Slowest relaxation of a stirred mixture of 3 species

N particles react by
2A ⇌ A + B, k = 1 forward, 1 back
2A ⇌ 2B, k = 1 forward, 1 back
2B ⇌ B + C, k = 4 forward, 2 back
B + C ⇌ 2C, k = 4 forward, 2 back
at rates k·nn′/N, or k·n(n − 1)/N for like reactants. Bound the master equation's least nonzero decay rate Δ, over all compositions, as N → ∞.

All bounds are rounded outwards (lower ones down, upper ones up). The percentage width comes from the printed bounds.

Write dp/dt = −Hp/N. Detailed balance holds at A:B:C = 1:1:2, so H is similar to a sum of positive terms hᵢⱼ, one for each pair of particles. Two particles: H = [[4,−1,−2,0,0], [−2,1,0,0,0], [−2,0,10,−2,0], [0,0,−8,6,−4], [0,0,0,−4,4]] on AA,AB,BB,BC,CC; and H = 0 on any other pair. So a pair term has norm at most 13.304.

Upper bounds. The fractions obey a′ = −3a² + ab + 2b², b′ = 3a² − ab − 6b² − 2bc + 2c², c′ = 4b² + 2bc − 2c². Near an equilibrium, linear observables are eigenfunctions up to an error of order 1/√N, so each nonzero eigenvalue x of the linearized dynamics is at least Δ. Its matrix is minus the Jacobian. For example, by composition A:B:C,
1:1:2 has [[5,−5,0], [−5,17,−6], [0,−12,6]]/4, x(2x² − 14x + 15) = 0, so Δ ≤ (7 − √19)/2 ≤ 1.3206.

Lower bounds. H² sums products of pair terms that coincide (≥ 0), share one particle (T) or are disjoint (R ≥ 0). If T + tR ≥ κH for n particles and some fixed t, averaging over the n-subsets of N particles gives T + tR(n − 3)/(N − 3) ≥ κH(N − 2)/(n − 2). For large N the left side is at most H², so Δ ≥ κ/(n − 2). For n = 3, κ is the least generalized eigenvalue away from the zero mode. On the class of connected states on which H acts:
AAA,AAB,AAC,ABB,ABC,ACC,BBB,BBC,BCC,CCC: H = [[12,−2,0,−2,0,0,0,0,0,0], [−6,6,0,−2,0,0,−6,0,0,0], [0,0,4,0,−1,0,0,−2,0,0], [−6,−2,0,12,−2,0,0,0,0,0], [0,0,−2,−8,7,−4,0,0,0,0], [0,0,0,0,−4,4,0,0,0,0], [0,−2,0,0,0,0,30,−4,0,0], [0,0,−2,0,0,0,−24,22,−8,0], [0,0,0,0,0,0,0,−16,16,−12], [0,0,0,0,0,0,0,0,−8,12]], T = [[102,−22,0,−16,0,0,12,0,0,0], [−66,36,0,−18,4,0,−132,16,0,0], [0,0,0,8,−6,4,48,−24,8,0], [−48,−18,4,50,−6,0,0,0,0,0], [0,16,−12,−24,12,−4,0,0,0,0], [0,0,8,0,−4,0,0,0,0,0], [12,−44,8,0,0,0,648,−144,24,0], [0,32,−24,0,0,0,−864,456,−200,72], [0,0,16,0,0,0,288,−400,312,−216], [0,0,0,0,0,0,0,96,−144,144]], κ = −2.243
That proves nothing.

Lower bounds on Δ as n grows. Knabe's version uses only the n-particle gap ε and the pair term's norm, and the other columns are κ/(n − 2):
n | largest matrix | gap ε of H ≥ | Knabe (ε − 13.304)/(n − 2) | t = 0 | t = 1 | t = 100 | seconds
3 | 10 | 0.6002 | none | fails (≈ −2.2) | fails (≈ −2.2) | fails (≈ −2.2) | 0.01
4 | 15 | 1.142 | none | fails (≈ −0.43) | 0.0519 | 1.00 | 0.02
5 | 21 | 1.841 | none | 0.00532 | 0.218 | 1.267 | 0.02
7 | 36 | 3.733 | none | 0.0888 | 0.454 | 1.300 | 0.03
10 | 66 | 7.822 | none | 0.155 | 0.735 | 1.310 | 0.03
15 | 136 | 16.61 | 0.254 | 0.214 | 1.00 | 1.3147 | 0.09
25 | 351 | 30.3 | 0.738 | 0.267 | 1.15 | 1.3174 | 0.7

So 1.3174 ≤ Δ ≤ 1.3206, a width of 0.24% of the upper bound. A worst state (uncertified) at n = 25, t = 100 has mean composition 27:24:49%, against 25:25:50% for the best equilibrium above.